Binary alloy on the spinel cation lattice, with V₁, V₂, W, ε_A and ε_B

The infinite spinel cation lattice has sites (1,1,−3), (3,−1,−1) of type A and (0,0,0), (2,2,0), (2,0,2), (0,2,2) of type B, repeated with periods (4,4,0), (4,0,4) and (0,4,4), with metric R² = x² + y² + z². Each site has an occupation n = 0 or 1, and H = Σ V nᵢnⱼ + Σ W nᵢnⱼnₖ, counting each pair once, with couplings labelled by symmetry class. A solute atom also costs ε_A on type A and ε_B on type B. A solute atom has n = 1, and a host atom n = 0. W acts on every image of the triangle (0,0,0), (−3,1,1), (0,2,2) (2 per site).

class | R² | example | pairs per site
1 | 8 | (0,0,0) to (2,2,0), B–B | 2
2 | 11 | (−3,1,1) to (0,0,0), A–B | 4

Bound the least energy per site E₀ at each concentration θ from 0 to 1, for (V₁, V₂, W, ε_A, ε_B) = (10, 10, 3, 0, 0), (6, 4, −2, 0, 1), (2, −1, −1, 0, 0), (10, 7, −4, 6, 0) and (10, 9, −5, 6, 0).

With spatial averages θ = ⟨n⟩, P = ⟨nᵢnⱼ⟩ and T = ⟨nᵢnⱼnₖ⟩, the energy per site is E = 2V₁P₁ + 4V₂P₂ + 2WT + (1/3)ε_A θ_A + (2/3)ε_B θ_B. An inequality that holds in every state of a small cluster can be averaged over all the cluster's symmetry images. That makes it a linear constraint on these moments in any configuration, periodic or not. Below, a, b, c, … are the values on a cluster's sites, in order, and brackets give the classes of their pairs. Coexisting domains of two structures attain the chord between their points (θ, E). Kanamori's method proves a chord to be E₀ by writing E minus the chord as a sum of nonnegative terms. Overall θ = (θ_A + 2θ_B)/3.

For (10, 10, 3, 0, 0), E = 20P₁ + 40P₂ + 6T. A search of periodic cells suggests these structures, with moments (θ_A, θ_B, P₁, P₂, T):
I: the pure host; (0, 0, 0, 0, 0); θ = 0, E = 0
II: solute atoms on type A and host atoms on type B; (1, 0, 0, 0, 0); θ = 1/3, E = 0
III: host atoms on type A and solute atoms on type B; (0, 1, 1, 0, 0); θ = 2/3, E = 20
IV: the pure solute; (1, 1, 1, 1, 1); θ = 1, E = 66

Chord I–II is exact, as E = 20P₁ + 40P₂ + 6T ≥ 0.
On the triangle a (0,0,0), b (−3,1,1), c (0,2,2) [types BAB; ac in class 1; ab, bc in 2], the integer N = a+b+c has ⟨N⟩ = θ_A + 2θ_B and ⟨N²⟩ = θ_A + 2θ_B + 2P₁ + 4P₂, so (N−1)(N−2) ≥ 0 gives L₁ = 1 − θ_A − 2θ_B + P₁ + 2P₂ ≥ 0.
Chord II–III is exact, as E − (60θ − 20) = 20L₁ + 6T ≥ 0.
On (0,0,0), (−3,1,1) [types BA; in class 2], L₂ = ⟨(1−a)(1−b)⟩ = 1 − θ_A − θ_B + P₂ ≥ 0.
On (0,0,0), (2,2,0) [types BB; in class 1], L₃ = ⟨(1−a)(1−b)⟩ = 1 − 2θ_B + P₁ ≥ 0.
On the triangle a (0,0,0), b (−3,1,1), c (0,2,2) [types BAB; ac in 1; ab, bc in 2; abc in T], ⟨a(1−b)(1−c) + c(1−a)(1−b)⟩ = 2θ_B − 2P₁ − 2P₂ + 2T, so L₄ = θ_B − P₁ − P₂ + T ≥ 0.
Chord III–IV is exact, as E − (138θ − 72) = 46L₂ + 26L₃ + 6L₄ ≥ 0.

The formation energies E − 66θ are −22 (II) and −24 (III). A linear program at fixed θ also bounds E₀, starting from the range that the one-site moments leave each term alone (Fréchet's inequalities). At the θ of II and III these already give E₀ ≥ 0 and 20, which they attain. The L add nothing there.

For (6, 4, −2, 0, 1), E = (2/3)θ_B + 12P₁ + 16P₂ − 4T. The candidates are:
I: θ = 0, E = 0
II: θ = 1/3, E = 0
V: solute atoms only where x + y + z ≡ 0, 1, 7 mod 8 (6-site cell, space group R-3m); (1, 1/4, 0, 1/4, 0); θ = 1/2, E = 25/6
VI: host atoms only where x ≡ 2 mod 4 (6-site cell, space group Imma); (1, 1/2, 1/6, 1/2, 1/6); θ = 2/3, E = 29/3
VII: host atoms only where x − y + z ≡ 4 mod 8 (6-site cell, space group R-3m); (1, 3/4, 1/2, 3/4, 1/2); θ = 5/6, E = 33/2
IV: θ = 1, E = 74/3

On (0,0,0), (−3,1,1), (0,2,2) [types BAB; ab, bc in class 2; abc in T], ⟨ab(1−c) + bc(1−a)⟩ = 2P₂ − 2T, so L₅ = P₂ − T ≥ 0.
Chord I–II is exact, as E = 4L₅ + (2/3)θ_B + 12P₁ + 12P₂ ≥ 0.
On the sites of L₄, L₆ = ⟨(1−a)(1−b)(1−c)⟩ = 1 − θ_A − 2θ_B + P₁ + 2P₂ − T ≥ 0.
Chord II–V is exact, as E − (25θ − 25/3) = 4L₁ + 4L₆ + (1/3)(1 − θ_A) + 4P₁ ≥ 0.
On a (3,−1,−1), b (0,0,0), c (2,2,0), d (2,0,2), e (0,2,2) [types ABBBB], add these lines, whose means follow the arrows:
  −2a → −2θ_A
  −e − 2(b + c + d) → −7θ_B
  bc + bd + be + cd + ce + de → 6P₁
  ab + ac + ad → 3P₂
Over 2⁵ states the least sum is −3, so L₇ = 3 − 2θ_A − 7θ_B + 6P₁ + 3P₂ ≥ 0.
Chord V–VI is exact, as E − (33θ − 37/3) = 4L₂ + 4L₆ + (4/3)L₇ + (1/3)(1 − θ_A) ≥ 0.
On the regular tetrahedron a (0,0,0), b (2,2,0), c (2,0,2), d (0,2,2) [types BBBB; all pairs in class 1], N = a+b+c+d has ⟨N⟩ = 4θ_B and ⟨N²⟩ = 4θ_B + 12P₁, so (N−2)(N−3) ≥ 0 gives L₈ = 3 − 8θ_B + 6P₁ ≥ 0.
Chord VI–VII is exact, as E − (41θ − 53/3) = 8L₂ + 4L₆ + (4/3)L₈ + (5/3)(1 − θ_A) ≥ 0.
Chord VII–IV is exact, as E − (49θ − 73/3) = 8L₂ + 8L₃ + 4L₆ + (13/3)(1 − θ_A) ≥ 0.
The formation energies E − (74/3)θ are −74/9 (II), −49/6 (V), −61/9 (VI) and −73/18 (VII).

For (2, −1, −1, 0, 0), E = 4P₁ − 4P₂ − 2T. The candidates are:
I: θ = 0, E = 0
VI: θ = 2/3, E = −5/3
VII: θ = 5/6, E = −2
IV: θ = 1, E = −2

On (0,0,0), (−3,1,1), (0,2,2) [types BAB; ac in class 1; abc in T], L₉ = ⟨ac(1−b)⟩ = P₁ − T ≥ 0.
On the tetrahedron a (3,−1,−1), b (0,0,0), c (2,2,0), d (2,0,2) [types ABBB; bc, bd, cd in 1; ab, ac, ad in 2], N = b+c+d−a has ⟨N⟩ = −θ_A + 3θ_B and ⟨N²⟩ = θ_A + 3θ_B + 6P₁ − 6P₂, so N(N−1) ≥ 0 gives L₁₀ = θ_A + 3P₁ − 3P₂ ≥ 0.
On a (3,−1,−1), b (−1,3,−1), c (0,0,0), d (2,2,0), e (2,0,2), f (0,2,2), g (−1,−1,3) [types AABBBBA], add:
  a + b + g → 3θ_A
  c → θ_B
  cd + ce + cf + de + df + ef → 6P₁
  −(ac + ad + ae + bc + bd + bf + cg + eg + fg) → −9P₂
Over 2⁷ states the least sum is 0, so L₁₁ = 3θ_A + θ_B + 6P₁ − 9P₂ ≥ 0.
Chord I–VI is exact, as E + (5/2)θ = (3/2)L₄ + (7/2)L₉ + (1/3)L₁₀ + (1/6)L₁₁ ≥ 0.
Chord VI–VII is exact, as E − (−2θ − 1/3) = L₄ + 3L₉ + (1/3)L₁₁ + (1/3)(1 − θ_A) ≥ 0.
Chord VII–IV is exact, as E + 2 = 2L₃ + 4L₄ + 6L₉ ≥ 0.
The formation energies E + 2θ are −1/3 (VI) and −1/3 (VII). At θ = 2/3 the linear program's bound, with Fréchet's inequalities always kept, drops from −5/3 to −2 without L₉ and −16/9 without L₁₁. No other single L matters there.

For (10, 7, −4, 6, 0), E = 2θ_A + 20P₁ + 28P₂ − 8T. The candidates are:
I: θ = 0, E = 0
VIII: solute atoms only where x + y + z ≡ 0 mod 8 (6-site cell, space group R-3m); (0, 1/4, 0, 0, 0); θ = 1/6, E = 0
IX: solute atoms only at (1,1,−3), (6,0,−2), (−2,−2,0), (4,4,0), (−2,6,0), (4,−2,2), (0,2,2), (−5,3,3), (−2,0,6), with periods (8,−4,4), (4,8,−4), (−4,4,8) (42-site cell, space group R-3); (1/7, 1/4, 0, 0, 0); θ = 3/14, E = 2/7
II: θ = 1/3, E = 2
V: θ = 1/2, E = 9
VI: θ = 2/3, E = 18
VII: θ = 5/6, E = 29
IV: θ = 1, E = 42

Chord I–VIII is exact, as E = 8L₅ + 2θ_A + 20P₁ + 20P₂ ≥ 0.
On the sites of L₈, N = a+b+c+d has ⟨N⟩ = 4θ_B and ⟨N²⟩ = 4θ_B + 12P₁, so (N−1)(N−2) ≥ 0 gives L₁₂ = 1 − 4θ_B + 6P₁ ≥ 0.
Chord VIII–IX is exact, as E − (6θ − 1) = 8L₅ + L₁₂ + 14P₁ + 20P₂ ≥ 0.
On a (2,−2,−4), b (4,0,−4), c (1,1,−3), d (2,−4,−2), e (0,−2,−2), f (6,0,−2), g (4,2,−2), k (3,−1,−1), l (4,−4,0), m (6,−2,0), o (0,0,0), p (2,2,0), r (1,−3,1), s (5,1,1), t (4,−2,2), u (2,0,2), v (0,2,2) [types BBABBBBABBBBAABBB], add:
  −(c + r + s) − 6k → −9θ_A
  −2(a + b + d + e + f + g + l + m + t) − 3(o + p + u + v) → −30θ_B
  3(op + ou + ov + pu + pv + uv) + 2(ab + ad + ae + bf + bg + de + dl + eo + fg + fm + gp + lm + lt + mt + tu) → 48P₁
  2(ac + ak + bc + bk + ce + cg + dk + dr + ek + er + fk + fs + gk + gs + kl + km + ko + kp + kt + ku + lr + ms + rt + st) + co + cp + or + ps + ru + su → 54P₂
  cv + rv + sv − (cu + os + pr) → 0, in a further class 5, with R² = 27
  −(cop + oru + psu) − 2(abk + ace + bcg + der + dkl + eko + fgs + fkm + gkp + ktu + lrt + mst) → −27T
Over 2¹⁷ states the least sum is −9, so L₁₃ = 3 − 3θ_A − 10θ_B + 16P₁ + 18P₂ − 9T ≥ 0.
Chord IX–II is not proved: E − ((72/5)θ − 43/15) = (1/15)L₁₂ + (14/15)L₁₃ + (14/3)P₁ + (56/5)P₂ + (2/5)T ≥ 0 falls 1/15 short, at moments (1/6, 1/4, 0, 0, 0) for which no structure was found.
On the sites of L₁₀, N = a+b+c+d has ⟨N⟩ = θ_A + 3θ_B and ⟨N²⟩ = θ_A + 3θ_B + 6P₁ + 6P₂, so (N−1)(N−2) ≥ 0 gives L₁₄ = 1 − θ_A − 3θ_B + 3P₁ + 3P₂ ≥ 0.
Chord II–V is exact, as E − (42θ − 12) = 8L₆ + 4L₁₄ ≥ 0.
On a (3,−1,−1), b (−1,3,−1), c (0,0,0), d (2,2,0), e (2,0,2), f (0,2,2) [types AABBBB], add:
  −2(a + b) → −4θ_A
  −2(e + f) − 3(c + d) → −10θ_B
  cd + ce + cf + de + df + ef → 6P₁
  ac + ad + ae + bc + bd + bf → 6P₂
Over 2⁶ states the least sum is −5, so L₁₅ = 5 − 4θ_A − 10θ_B + 6P₁ + 6P₂ ≥ 0.
Chord V–VI is exact, as E − (54θ − 18) = 8L₆ + 2L₁₅ ≥ 0.
Chord VI–VII is exact, as E − (66θ − 26) = 12L₂ + 8L₆ + 2L₈ ≥ 0.
Chord VII–IV is exact, as E − (78θ − 36) = 20L₂ + 12L₃ + 4L₆ + 4L₉ ≥ 0.
The formation energies E − 42θ are −7 (VIII), −61/7 (IX), −12 (II), −12 (V), −10 (VI) and −6 (VII).

For (10, 9, −5, 6, 0), E = 2θ_A + 20P₁ + 36P₂ − 10T. The candidates are:
I: θ = 0, E = 0
VIII: θ = 1/6, E = 0
IX: θ = 3/14, E = 2/7
II: θ = 1/3, E = 2
X: solute atoms only where x − y − z ≡ 0 mod 8 (6-site cell, space group R-3m); (0, 3/4, 1/2, 0, 0); θ = 1/2, E = 10
III: θ = 2/3, E = 20
IV: θ = 1, E = 48

Chord I–VIII is exact, as E = 10L₅ + 2θ_A + 20P₁ + 26P₂ ≥ 0.
Chord VIII–IX is exact, as E − (6θ − 1) = 10L₅ + L₁₂ + 14P₁ + 26P₂ ≥ 0.
Chord IX–II is not proved: E − ((72/5)θ − 43/15) = (8/5)L₅ + (1/15)L₁₂ + (14/15)L₁₃ + (14/3)P₁ + (88/5)P₂ ≥ 0 falls 1/15 short, at moments (1/6, 1/4, 0, 0, 0) for which no structure was found.
On the sites of L₁₁, add:
  −(a + b + g) → −3θ_A
  −2(c + d + e + f) → −8θ_B
  cd + ce + cf + de + df + ef → 6P₁
  ac + ad + ae + bc + bd + bf + cg + eg + fg → 9P₂
Over 2⁷ states the least sum is −3, so L₁₆ = 3 − 3θ_A − 8θ_B + 6P₁ + 9P₂ ≥ 0.
Chord II–X is exact, as E − (48θ − 14) = 2L₅ + 8L₆ + 2L₁₆ ≥ 0.
Chord X–III is exact, as E − (60θ − 20) = 8L₁ + 2L₃ + 10L₆ ≥ 0.
Chord III–IV is exact, as E − (84θ − 36) = 16L₂ + 10L₃ + 10L₆ ≥ 0.
The formation energies E − 48θ are −8 (VIII), −10 (IX), −14 (II), −14 (X) and −12 (III).

The searches whose results were kept took 1 s.